Lehmann's bounds on three ¹A₁ levels of BH₂⁵⁺ (isosceles triangle with apex angle 90°, R = 2 bohr)

Two electrons move in the continuum around fixed nuclei: H(1) and H(2) are each a distance R from B, at an angle of 90°, where R = 2. In atomic units Ĥ = h₁ + h₂ + 1/r₁₂, with h = −∇²/2 − 1/r_H(1) − 5/r_B − 1/r_H(2). Energies omit the nuclear repulsion, 2·5/2 + 1/2.828 ≈ 5.354. The point group is C2v, with H(1) at (0, 1.41, −1.01), B at (0, 0, 0.40) and H(2) at (0, −1.41, −1.01). In the sector ¹A₁ (totally symmetric), the levels are E₀ ≤ E₁ ≤ …, with each multiplet counted once. Enclose the lowest few together.

Energy bounds are rounded outwards (lower ones and ρ down, upper ones up), and certified gaps are rounded up. Heights above E₀ and their percentages come from the printed bounds.

The states of h below −1.13 are counted by the eigenvalues above 1 of its Birman–Schwinger kernel. Expanding that in 1950 Sturmians, with a bound on the rest, shows that eigenvalue number 31 is at most 0.964, so there are only 30: 13×a₁ + 7×b₂ + 7×b₁ + 3×a₂. Gaussian orbitals |i⟩ approximate those, and 7×a₁ + 4×b₂ + 3×b₁ + a₂ more allow for correlation. Bounds on their residuals prove h ≥ Σ eᵢ|i⟩⟨i| − 1.13(1 − P), where P projects on all 45. These are the main ones used below, with their radius about the centre of charge, their mean inverse distance from each kind of centre (which shows where they sit) and their e:

orbital | √⟨r²⟩ | ⟨1/r_H(1)⟩ | ⟨1/r_B⟩ | e
1a₁ | 0.530 | 0.50 | 5.00 | −13.507
2a₁ | 1.08 | 0.65 | 1.19 | −4.382
3a₁ | 1.4 | 0.41 | 1.28 | −3.938
4a₁ | 1.9 | 0.79 | 0.72 | −2.722
5a₁ | 1.9 | 0.55 | 0.60 | −2.385
6a₁ | 2.2 | 0.41 | 0.60 | −2.180
7a₁ | 2.8 | 0.30 | 0.60 | −1.966

Without repulsion a configuration has its bare energy, the sum of its e. A state with an electron outside P is only known to lie above −13.507 − 1.13 = −14.637, a ceiling on every bound from these orbitals. Bazley's projection restores part of the repulsion: by Cauchy–Schwarz, 1/r₁₂ is at least the operator that is (Q r₁₂ Q)⁻¹ on a set Q of configurations and 0 elsewhere, so that replacement lowers every level.

Alone in Q, a configuration is lifted by 1/⟨r₁₂⟩, which is less than its true ⟨1/r₁₂⟩, while the others stay at their bare energies. The lowest few are:

sector | configuration | bare | ⟨r₁₂⟩ | bare + 1/⟨r₁₂⟩ | ⟨1/r₁₂⟩
¹A₁ | (1a₁)² | −13.507 − 13.507 = −27.014 | 0.4374 | −24.73 | 3.13
¹A₁ | 1a₁ 2a₁ | −13.507 − 4.382 = −17.889 | 1.177 | −17.04 | 1.17
¹A₁ | 1a₁ 3a₁ | −13.507 − 3.938 = −17.445 | 1.104 | −16.54 | 1.26
¹A₁ | 1a₁ 4a₁ | −13.507 − 2.722 = −16.229 | 2.022 | −15.73 | 0.707
¹A₁ | 1a₁ 5a₁ | −13.507 − 2.385 = −15.892 | 1.941 | −15.38 | 0.606
¹A₁ | 1a₁ 6a₁ | −13.507 − 2.180 = −15.687 | 2.079 | −15.21 | 0.597
¹A₁ | 1a₁ 7a₁ | −13.507 − 1.966 = −15.473 | 2.384 | −15.05 | 0.594

That projection supplies a ρ ≤ Eₙ. Take the lowest n Ritz functions ψ of K correlated Gaussians, with upper bounds λ and residuals r = (Ĥ − λ)ψ. If their matrix of (Ĥ − x)(Ĥ − ρ) has k negative eigenvalues, then at least k levels lie between x and ρ, so Eₙ₋ₖ > x. That is Lehmann's bound. Even with half its kinetic energy, h is certified to stay above −29. So with T the electrons' kinetic energy and any s > 0, Ĥ + c ≥ (T + s)/2 for c = 58 + s/2. Dividing the product by Ĥ + c gives a weighted bound, in which (ρ + c)μ takes the place of ‖r‖² when x is near λ, for a certified μ ≥ 2⟨r|(T + s)⁻¹|r⟩. For comparison, "one by one" estimates the gap from applying that to single functions from the top down, each taking as its ρ the better of the result for the level above and Bazley's bound on it.

¹A₁ has 20·21/2 (a₁⊗a₁) + 11·12/2 (b₂⊗b₂) + 10·11/2 (b₁⊗b₁) + 4·5/2 (a₂⊗a₂) = 341 configurations. With Q made from the lowest orbitals:

orbitals | size of Q | E₀ ≥ | E₁ ≥ | E₂ ≥ | E₃ ≥
1 | 1 | −24.728 | −17.889 | −17.445 | −16.229
2 | 3 | −24.698 | −17.445 | −17.023 | −16.229
3 | 4 | −24.696 | −17.445 | −17.021 | −16.229
4 | 5 | −24.693 | −17.445 | −17.019 | −16.229
6 | 10 | −24.660 | −17.020 | −16.500 | −16.229
9 | 21 | −24.646 | −16.983 | −16.495 | −15.687
13 | 34 | −24.640 | −16.974 | −16.494 | −15.666
30 | 153 | −24.621 | −16.963 | −16.449 | −15.641
37 | 233 | −24.548 | −16.930 | −16.402 | −15.599
45 | 341 | −24.234 | −16.878 | −16.337 | −15.558

Take n = 3, ρ = −15.558, s = 20 and c = 68. In brackets is each Ritz value's gap to its weighted lower bound, with both rounded outwards:

K | λ₀ | λ₁ | λ₂ | seconds
12 | −23.987 (4.566) | −16.673 (8.045) | −16.118 (5.617) | 0.8
24 | −24.022 (0.151) | −16.821 (2.099) | −16.275 (1.904) | 1.6
48 | −24.031 (0.017) | −16.845 (0.252) | −16.299 (0.388) | 4.1
96 | −24.0321 (0.0022) | −16.847 (0.035) | −16.302 (0.060) | 12
192 | −24.03222 (0.00027) | −16.8482 (0.0038) | −16.3031 (0.0070) | 38
384 | −24.032239 (0.000023) | −16.84828 (0.00049) | −16.30320 (0.00087) | 160

At K = 384, the certified gaps compare with the estimates from the matrix's diagonal alone:

level | ‖r‖²/(ρ − λ) | unweighted gap | μ(ρ + c)/(ρ − λ) | weighted gap | one by one
E₀ | 2.85/8.474239 ≈ 0.34 | 0.34 | 3.44×10⁻⁶·52.442/8.474239 ≈ 2.1×10⁻⁵ | 0.000023 | 2.4×10⁻⁵
E₁ | 3.32/1.29028 ≈ 2.6 | 3.4 | 1.20×10⁻⁵·52.442/1.29028 ≈ 0.00049 | 0.00049 | 0.0011
E₂ | 2.88/0.74520 ≈ 3.9 | 3.2 | 1.21×10⁻⁵·52.442/0.74520 ≈ 0.00085 | 0.00087 | 0.00085

level | leading configurations (uncertified) | best enclosure | height above E₀
E₀ | (1a₁)² 98% | [−24.032262, −24.032239] | —
E₁ | 1a₁ 2a₁ 92%, 1a₁ 4a₁ 5% | [−16.84877, −16.84828] | [7.183469, 7.183982] (±0.0036%)
E₂ | 1a₁ 3a₁ 93% | [−16.30407, −16.30320] | [7.728169, 7.729062] (±0.0058%)